Bounds on the spin states of a linear bridge between two t₂g⁴ ions

The cluster has eight orbitals and 12 electrons, with model parameters in eV:
- ion A: orbitals xz, yz and xy at ε = −6.8, with xz and yz raised by 0.3; U = 4, J = 0.6
- ligand L: orbitals x and y at ε = 0; no interaction
- ion B: orbitals xz, yz and xy at ε = −6.8, with yz raised by 0.3; U = 4, J = 0.6
Each atom has Σ εᵢnᵢ + U Σ nᵢ↑nᵢ↓, plus Kanamori's (U − 5J/2)nᵢnⱼ − 2J Sᵢ·Sⱼ + J(c†ᵢ↑c†ᵢ↓cⱼ↓cⱼ↑ + h.c.) for each pair of its orbitals. The hopping −t Σσ (c†ᵢσ cⱼσ + h.c.) has t = 0.6 for A(xz)–L(x), A(yz)–L(y), B(xz)–L(x) and B(yz)–L(y).

E(S) is this finite model's lowest energy with total spin S, measured from −21.1 eV, the rounded minimum without hopping. Which spin is lowest, and how much of the Hilbert space does a proof need?

Bounds are rounded outwards (lower ones down, upper ones up, after a tiny safety margin that can shift even round values). Unless stated otherwise, differences and percentages come from the printed numbers, and those marked ≤ are rounded up.

Write n(s) for an atom with n electrons and spin s. The atomic multiplets used below are
- A: 3(1/2) at −11.471; 4(1) at −10.4; 4(0) at −9.2; 5(1/2) at −5.1
- L: 0 for any filling
- B: 3(1/2) at −11.771 and −11.7; 4(1) at −10.7; 4(0) at −9.5; 5(1/2) at −5.7 and −5.4

Sort the states of spin S into classes by the multiplet on each atom. If a state's parts have lengths xₖ, then ⟨H⟩ ≥ Σ fₖxₖ² − 2Σ τₖₗxₖxₗ, where fₖ is class k's atomic energy and τₖₗ, for l < k, is the norm of the hopping between two classes. So this comparison matrix's lowest eigenvalue bounds E(S) from below. H also conserves the parity of the electron count in each of {A(xz), L(x), B(xz)}, {A(yz), L(y), B(yz)}, A(xy) and B(xy), so each parity sector can have its own matrix, and E(S) is at least the least of their bounds. Numerically a lowest state lies in (even, even, even, even) for S = 0, 1 and 2. There the matrix has 61 classes for S = 0, 43 classes for S = 1 and eight classes for S = 2, of which the table lists the main ones.

class | A L B | f | τ to earlier rows, S = 0 | τ to earlier rows, S = 1 | τ to earlier rows, S = 2 | x² at the bound, S = 0 | true weight
1 | 4(1) 4(0) 4(1) | 0 | – | – | – | 0.942 | 0.946
2 | 4(0) 4(0) 4(1) | 1.2 | no such state | – | no such state | – | –
3 | 4(1) 4(0) 4(0) | 1.2 | no such state | – | no such state | – | –
4 | 3(1/2) 4(0) 5(1/2) | 3.929 | – | – | no such state | 0.0004 | 0.0003
5 | 5(1/2) 4(0) 3(1/2) | 4.229 | – | – | no such state | 0.0006 | 0.0003
6 | 5(1/2) 4(0) 3(1/2) | 4.3 | – | – | no such state | 0.0004 | 0.0002
7 | 4(1) 3(1/2) 5(1/2) | 5 | 0.600 to 1, 0.625 to 4 | 0.600 to 1, 0.600 to 3, 0.625 to 4 | 0.600 to 1 | 0.014 | 0.014
8 | 4(1) 3(1/2) 5(1/2) | 5.3 | 0.600 to 1 | 0.600 to 1, 0.600 to 3 | 0.600 to 1 | 0.013 | 0.012
9 | 5(1/2) 3(1/2) 4(1) | 5.3 | 0.849 to 1, 0.625 to 5, 0.520 to 6 | 0.849 to 1, 0.849 to 2, 0.625 to 5, 0.520 to 6 | 0.849 to 1 | 0.027 | 0.025
10 | 5(1/2) 3(1/2) 4(0) | 6.5 | 0.361 to 5, 0.300 to 6 | 0.849 to 3, 0.361 to 5, 0.300 to 6 | no such state | 0.00007 | 0.00001
11 | 5(1/2) 2(0) 5(1/2) | 10.3 | 0.900 to 7, 0.735 to 9, 0.424 to 10 | 0.900 to 7, 0.735 to 9, 0.424 to 10 | no such state | 0.0005 | 0.0004
12 | 5(1/2) 2(1) 5(1/2) | 10.3 | 0.300 to 7, 0.300 to 9, 0.520 to 10 | 0.600 to 7, 0.600 to 9, 0.520 to 10 | 0.600 to 7, 0.600 to 9 | 0.0001 | 0.00006
13 | 5(1/2) 2(0) 5(1/2) | 10.6 | 0.900 to 8, 0.735 to 9, 0.424 to 10 | 0.900 to 8, 0.735 to 9, 0.424 to 10 | no such state | 0.0005 | 0.0004
14 | 5(1/2) 2(1) 5(1/2) | 10.6 | 0.300 to 8, 0.300 to 9, 0.520 to 10 | 0.600 to 8, 0.600 to 9, 0.520 to 10 | 0.600 to 8, 0.600 to 9 | 0.00009 | 0.00005
the rest | … | … | … | … | … | 0.001 | 0.0009

With their entries unrounded, the whole matrices' lowest eigenvalues are at least −0.2854, −0.3279 and −0.2698. Next, keep all states below a cut in f. Alone they give an upper bound. Keeping their coupling to the rest, whose own block is replaced by floors from its comparison matrix, gives a lower bound. For S = 0 the cuts keep 9, 28, 128, 201 and 323 of 336 states. The last row is a verified diagonalization, and the others took 1.6 s in all.

method | E(0) | E(1) | E(2)
classes by charge alone | ≥ −0.2966 | ≥ −0.3064 | ≥ −0.2901
classes by multiplet | ≥ −0.3005 | ≥ −0.4013 | ≥ −0.2852
classes by multiplet and parity | ≥ −0.2854 | ≥ −0.3279 | ≥ −0.2698
cut at 1 eV | [−0.286, 0.001] | [−0.328, 0.001] | [−0.270, 0.001]
cut at 3 eV | [−0.286, 0.001] | [−0.328, 0.001] | [−0.270, 0.001]
cut at 6 eV | [−0.2852, −0.2678] | [−0.2847, −0.2660] | [−0.2683, −0.2625]
cut at 10 eV | [−0.2806, −0.2679] | [−0.2773, −0.2661] | [−0.2683, −0.2625]
cut at 16 eV | [−0.2796, −0.2793] | [−0.2758, −0.2756] | [−0.2683, −0.2682]
all states | [−0.27951, −0.27950] | [−0.27575, −0.27574] | [−0.26830, −0.26829]

For S = 0 the multiplet bound in the sector shown misses the last row's upper end by 0.0059 eV, or 2.1% of |E(0)|, which measures the gain from hopping. Making the true state's couplings between classes all negative accounts for 1% of the unrounded slack; that part is interference around loops of classes. Finer classes needn't help: for S = 0 and 1, splitting the charge classes by multiplet lowers the bound. The ground state is a singlet, and the triplet is 3.75 to 3.77 meV higher. Given its upper bound, the rows down to the cut at 10 eV already exclude the other spins shown. Comparing the bounds by multiplet and parity with each other would wrongly favour S = 1. Successive intervals from S = 0 are in the ratio 1 : 1.98, where a Heisenberg coupling gives 1 : 2 and pure double exchange gives equal ones.

With every hopping scaled, the bound by multiplet and parity and a numerical eigenvector give these brackets.

factor | E(0) | E(1) | E(2) | width/|E(0)|
0.25 | [−0.01727, −0.01725] | [−0.01743, −0.01723] | [−0.01722, −0.01720] | ≤0.12%
0.5 | [−0.06949, −0.06918] | [−0.0720, −0.0689] | [−0.06856, −0.06845] | 0.45%
1.5 | [−0.680, −0.638] | [−0.889, −0.620] | [−0.5915, −0.5850] | 6.6%
2 | [−1.357, −1.159] | [−1.849, −1.101] | [−1.018, −1.000] | 17%